Barta's bound for the XXZ model on an 8-site fragment of the honeycomb lattice

For 8 spins 1/2, H = Σ (SᵢˣSⱼˣ + SᵢʸSⱼʸ + 2 SᵢᶻSⱼᶻ) over 7 bonds: 1–2, 2–3, 3–4, 4–5, 5–6, 5–8, 7–8. Bound the lowest energy E with total Sᶻ = 0, and the step from E to the lowest energy with Sᶻ = 1.

Bounds are rounded outwards (lower ones down, upper ones up) unless marked “about”, and the stars' minima are rounded down. Errors and the step's range come from the printed bounds.

Rotating the sublattice {1,3,5,7} by π about z (Marshall) makes every exchange element −1/2, so E ≥ min Hψ/ψ for any ψ > 0 on the 70 configurations with 4 spins down. If a counts antiparallel bonds, ψ = 1 has Hψ/ψ = 3.5 − 1.5a. As a is at most 7 and averages 7×2×4×4/(8×7) = 4, −7 ≤ E ≤ −2.500.

Take ψ = tᵃ with t = 1.65. Exchanging an antiparallel bond's spins adds −½t^(the change in a) to the diagonal energy. The worst configuration at each a:
a | configurations | down spins of the worst | Hψ/ψ
7 | 2 | {1,3,5,7} | −3.5 − ½(2t⁻¹ + 3t⁻² + 2t⁻³) ≥ −4.880
6 | 6 | {2,4,6,7} | −2.5 − ½(t + 1 + 2t⁻¹ + 2t⁻²) ≥ −4.799
5 | 14 | {1,4,5,7} | −1.5 − ½(t² + t + 1 + 2t⁻¹) ≥ −4.793
4 | 26 | {2,3,6,7} | −0.5 − ½(2t² + 2t) ≥ −4.873
3 | 14 | {1,4,5,6} | 0.5 − ½(t³ + t² + t) ≥ −3.933
2 | 6 | {3,4,5,6} | 1.5 − ½(t³ + t²) ≥ −2.108
1 | 2 | {1,2,3,4} | 2.5 − ½(t³) ≥ 0.253
So E ≥ −4.880. Raising t worsens the row a = 4, and lowering it a = 7. Numerically, those values of a hold 5.2% and 46% of the true state's weight.

For comparison, a star of d bonds with Sᶻ = m has its lowest level at −Δ/4 − ½√((d+1)²/4 + (Δ² − 1)m²) if |m| ≤ (d − 1)/2, where Δ = 2 is the zz coupling. Its polarized states, at Δd/4, lie higher. H is the sum of the stars of 1 and 2 bonds around {2,4,6,8}, with the minima −0.5 − 2/4 and −0.5 − ½√(1.5² + 3×0.5²), so E ≥ −1 − 3×1.367 = −5.101.

The eigenvector certifies −4.58018 ≤ E ≤ −4.58017. Barta's and Rayleigh's bounds, each optimized, with parameters counted after symmetry and errors relative to that upper end:
  tᵃ (1 parameter): −4.878 (6.5%) and −4.407 (3.8%)
  a factor per bond (7 parameters): −4.744 (3.6%) and −4.519 (1.3%)
  + pairs at distance 2 (14 parameters): −4.690 (2.4%) and −4.561 (0.42%)
  + all pairs (20 parameters): −4.596 (0.35%) and −4.57992 (0.0055%)
Rayleigh's best t is about 2.203, and at its unrounded value Barta's bound is about −8.4.

With 3 spins down, such functions give [−3.832, −3.7876]. So by them alone the step lies between −3.832 + 4.57992 = 0.74792 and −3.7876 + 4.596 = 0.8084. That sector's eigenvector certifies [−3.79032, −3.79031], and the two eigenvectors narrow the difference to [0.78985, 0.78987].